A strict-correlation bound on the ground state of three electrons hopping on 8 sites of a face-centred cubic lattice

A finite lattice model has three spin-polarized electrons, at most one per site. With coordinates in units of 1/√2, the sites are A (4,0,0), B (4,1,1), C (3,2,1), D (0,2,2), E (2,2,2), F (4,2,2), G (1,2,3), H (0,2,4). The Coulomb pair energy 120/r is rounded to w = 120, 85, 69, 60, 54, 49, 45, 42, 40, 38, 36, 35, 33, 28 at squared distances r² = 1, 2, 3, 4, 5, 6, 7, 8, 9, 10, 11, 12, 13, 18. A trap 12r² around E gives the rounded site energies v = A 72, B 36, C 12, D 24, E 0, F 24, G 12, H 48. With n_i counting the particles on site i, the Hamiltonian is Ĥ = T + Σ v_i n_i + W, where W is the total repulsion and T hops with amplitude −t = −5 along the bonds AB, BC, BF, CE, CF, DG, EG, GH. E₀ is its lowest eigenvalue.

Bounds are rounded outwards (lower ones down, upper ones up). Gaps come from the printed numbers.

The pair energies are
    B   C  D   E   F   G   H
A 120  69 35  49  60  36  28
B     120 40  69 120  45  33
C         54 120 120  60  40
D             85  42 120  85
E                 85 120  60
F                     54  38
G                        120

Upper bounds. Without hopping, the best configuration (list of occupied sites) is BEH, with repulsion 69 + 33 + 60 = 162 and site energy 84, so E₀ ≤ 246. A trial vector from diagonalizing 56 states gives E₀ ≤ 239.36, with ⟨n⟩ = A 0.09, B 0.74, C 0.05, D 0.01, E 0.96, F 0.14, G 0.04, H 0.96 (rounding makes them total 2.99). Gaps are relative to the 6.64 that hopping gains.

Lower bounds. For any potential u, Ĥ = (T + Σ (v_i + u_i) n_i) + (W − Σ u_i n_i). The first part describes free fermions, and is at least the sum of its lowest filled levels, which are rounded down here. The second is classical, and is at least its minimum over the 56 configurations.
1. Take u = 0. The filled levels sum to −3.58 + 9.05 + 12.45 = 17.92. The classical minimum is 126, at AFH. So E₀ ≥ 143.92 (gap 1437%).
2. Take u = −v, which leaves bare hopping. The filled levels sum to −11.79 − 8.47 − 2.64 = −22.90. The classical minimum is 162 + 84 = 246, at BEH. So E₀ ≥ 223.10 (gap 245%).
3. Take the mean field of the trial occupations, Σ_{j≠i} w_ij ⟨n_j⟩, rounded and shifted: u = (78, 36, 170, 111, 39, 123, 181, 0). The filled levels sum to 38.65 + 47.83 + 71.09 = 157.57. The classical minimum is 165 − 429 = −264, at ACG. So E₀ ≥ −106.43 (gap 5208%).
4. Maximize over u, which is Kohn–Sham theory with the strictly correlated functional, and round: u = (0, 34, 68, 53, 73, 53, 66, 24). The filled levels sum to 62.29 + 66.52 + 70.96 = 199.77. The classical minimum is 165 − 134 = 31, at ACG (tied with ADF, AFG and BEH). So E₀ ≥ 230.77 (gap 129%).

Before u is rounded, mixtures of the free ground states and of the classical minima share one density, A 0.43, B 0.57, C 0.25, D 0.09, E 0.57, F 0.18, G 0.34, H 0.57 (uncertified). The determinant of the filled levels is itself a trial state, with energy at most 257.7, which is worse than not hopping at all. The gap of 8.59 has two sources: the trial vector lies 5.29 above step 4's sum of levels and 3.30 above its classical minimum. Eight of the vector's likeliest configurations are
configuration | repulsion W | Σu | W − Σu above its minimum | probability
BEH | 69 + 33 + 60 = 162 | 131 | 0 | 0.699
EFH | 85 + 60 + 38 = 183 | 150 | 2 | 0.133
AEH | 49 + 28 + 60 = 137 | 97 | 9 | 0.078
CEH | 120 + 40 + 60 = 220 | 165 | 24 | 0.024
BEG | 69 + 45 + 120 = 234 | 173 | 30 | 0.016
BCH | 120 + 33 + 40 = 193 | 126 | 36 | 0.010
BGH | 45 + 33 + 120 = 198 | 124 | 43 | 0.0076
BDE | 40 + 69 + 85 = 194 | 160 | 3 | 0.0061

Changing the hopping, with u optimized anew and each gap relative to that hopping's gain:
t | E₀ ≥, with u = 0 | E₀ ≥, best u | E₀ ≤ | gap
2 | 149.0 | 242.36 | 244.80 | 203%
5 | 143.9 | 230.77 | 239.36 | 129%
8 | 135.6 | 217.86 | 230.94 | 87%
20 | 90.9 | 164.47 | 183.08 | 30%
80 | −168.6 | −108.21 | −86.78 | 6.4%
200 | −711.0 | −656.23 | −634.71 | 2.4%